A lower bound worked in full for ClSO with S–O at 3 Å, (3e, 3o)

The model geometry is Cs, with these bond lengths in Å: S–O 1.48; S–Cl 2.09. Angle: Cl–S–O 111°. From there S–O is set to 3 Å, the pieces moving rigidly. H is the Coulomb Hamiltonian of 3 electrons in the 3 natural orbitals of a ²A″ CASSCF/cc-pVDZ solution, with 19 inner orbitals (15 a′, 4 a″) kept full.

Orbitals (Cs labels; main atomic weights):
1 (a′): σ(S–O); O 2p 52%, S 3p 46%
2 (a″): O 2pπ
3 (a′): σ*(S–O); S 3p 49%, O 2p 48%

With E_pq = Σ_σ a†_pσ a_qσ, and leaving out the constant energy of the nuclei and inner orbitals, H = Σ h_pq E_pq + ½ Σ (pq|rs)(E_pq E_rs − δ_qr E_ps). The integrals below, rounded to whole millihartrees (mEh), define this finite model, whose lower bounds say nothing about the continuum. Those not related to them by permutation symmetry are zero.
h₁₁ = −1239, h₂₂ = −1583, h₃₃ = −1183, h₁₃ = 379
(11|11) = 411, (22|22) = 828, (33|33) = 423, (11|22) = 461, (11|33) = 416, (22|33) = 463
(12|12) = 21, (13|13) = 229, (23|23) = 21
(11|13) = −93, (12|23) = −21, (13|22) = −282, (13|33) = −89

Enclose its lowest doublet energy E by a trial state and a certificate short enough to check.

Energy bounds are rounded outwards (lower ones down, upper ones up), and floors on eigenvalues and the certificate's constant are rounded down. Gaps come from the printed energies.

The determinant Φ with occupations |210⟩ has E₀ = 2h₁₁ + h₂₂ + (11|11) + 2(11|22) − (12|12) = −2749. These orthogonal functions have its spin:
E₃₁²Φ/2, with coupling to Φ (13|13) = 229, lies −2h₁₁ + 2h₃₃ − (11|11) + (33|33) − 2(11|22) + 2(22|33) + (12|12) − (23|23) = 128 above it
E₂₁E₃₂Φ, with squared norm 2 and coupling to Φ −h₁₃ − (11|13) + 2(12|23) − (13|22) = −46
On Φ and these, H − E₀ has the lower triangle [0; 229, 128; −46, 13, −40]. The coefficients 1, −0.75, 0.17 give E ≤ −2749 − 291.611/1.6203 ≤ −2928.97. Full CI, which is numerically exact, gives E ≤ −2941.693, so the correlation energy E₀ − E is 192.693 mEh.

On 3 electrons, H is a sum over pairs of K = (h + h′)/2 + v, where h and h′ act on the pair's two electrons and v is their repulsion. A doublet has on average 1.5 singlet and 1.5 triplet pairs. Each costs at least K's lowest eigenvalue for its spin (the D condition). The normalized pair 11 has 2×(−1239)/2 + 411 = −828.0, and 12 has (−1239 − 1583)/2 + 461 ± 21. Here are K's blocks, as rounded lower triangles, each with a floor on its eigenvalues that was proved by exact elimination.
Singlet 11, 13, 22, 33: [−828.0; 136.5, −566.0; 21.0, −29.7, −755.0; 229.0, 142.1, 21.0, −760.0] ≥ −1025.9
Singlet 12, 23: [−929.0; −113.5, −899.0] ≥ −1028.5
Triplet 12, 23: [−971.0; 71.5, −941.0] ≥ −1029.1
Triplet 13: −1024.0
So E ≥ −1.5×1028.5 − 1.5×1029.1 = −3086.4, a gap of 75% of the correlation energy.

Holes give the Q condition. The full shell has the Fock elements F₁₁ = −1239 + 411 + 2×461 − 21 + 2×416 − 229 = 676, F₂₂ = −1583 + 828 + 2×461 − 21 + 2×463 − 21 = 1051, F₃₃ = −1183 + 423 + 2×416 − 229 + 2×463 − 21 = 748 and F₁₃ = −346, and the energy tr(h + F) = −1530. Its 3 holes have −F for h and the same repulsion, and form 1.5 singlet and 1.5 triplet pairs.
Singlet 11, 13, 22, 33: [−265.0; 113.1, −67.0; 21.0, −29.7, −223.0; 229.0, 118.8, 21.0, −325.0] ≥ −526.6
Singlet 12, 23: [−381.5; −130.0, −415.5] ≥ −529.7
Triplet 12, 23: [−423.5; 88.0, −457.5] ≥ −530.2
Triplet 13: −525.0
So E ≥ −1530 − 1.5×529.7 − 1.5×530.2 ≥ −3119.9, a gap of 92%.

Subtracting squares first does better. Let γ_pq = ⟨E_pq⟩ and Γ_pq,rs = Σ_στ ⟨a†_pσ a†_qτ a_sτ a_rσ⟩ = Γ_qp,sr = Γ_rs,pq in a real state, so that ⟨H⟩ = Σ h_pq γ_pq + ½ Σ (pr|qs) Γ_pq,rs. ‖B‖² is ⟨B†B⟩ summed over any spin components, and P†_pq = a†_p↑a†_q↓ + a†_q↑a†_p↓ (one term if p = q).
s₁ = ‖P†₁₁ + 0.73P†₃₃ + 0.64P†₁₃‖² = 2.3521 − 1.4096γ₁₁ − 0.9425γ₃₃ − 2.2144γ₁₃ + 0.5Γ₁₁,₁₁ + 0.4096Γ₁₃,₁₃ + 0.4096Γ₁₃,₃₁ + 0.26645Γ₃₃,₃₃ + 1.28Γ₁₁,₁₃ + 0.73Γ₁₁,₃₃ + 0.9344Γ₁₃,₃₃

In ⟨H⟩ − 129.2s₁, these coefficients change:
constant: −2.3521×129.2 ≥ −303.9
γ₁₁: −1239 + 1.4096×129.2 ≈ −1056.88
γ₃₃: −1183 + 0.9425×129.2 ≈ −1061.23
γ₁₃: 758 + 2.2144×129.2 ≈ 1044.1
Γ₁₁,₁₁: 205.5 − 0.5×129.2 = 140.9
Γ₁₃,₁₃: 416 − 0.4096×129.2 ≈ 363.08
Γ₁₃,₃₁: 229 − 0.4096×129.2 ≈ 176.08
Γ₃₃,₃₃: 211.5 − 0.26645×129.2 ≈ 177.07
Γ₁₁,₁₃: −186 − 1.28×129.2 ≈ −351.38
Γ₁₁,₃₃: 229 − 0.73×129.2 ≈ 134.68
Γ₁₃,₃₃: −178 − 0.9344×129.2 ≈ −298.72
Sharing each, unrounded, among its equal moments gives new integrals, and a new K.
Singlet 11, 13, 22, 33: [−775.08; 120.68, −519.89; 21.00, −29.70, −755.00; 134.68, 157.92, 21.00, −707.08] ≥ −880.10
Singlet 12, 23: [−837.94; −41.97, −838.11] ≥ −880.01
Triplet 12, 23: [−879.94; −0.03, −880.11] ≥ −880.12
Triplet 13: at least −872.06
So E ≥ −303.9 − 1.5×880.10 − 1.5×880.12 = −2944.23, a gap of 1.3%, and with the short trial state −2944.23 ≤ E ≤ −2928.97.

What each square buys, with the weights optimized afresh each time:
square | E ≥ with those up to it | E ≥ with all but it
s₁ | −2944.3 | −3086.4

A semidefinite program over all squares of aa, a†a† and a†a (DQG) certifies −2943.034 (a gap of 0.70%, in 0.02 s). Adding T1 and T2′, the sums of two squares of cubic operators whose three-electron terms cancel, gives −2941.694 (exact but for rounding).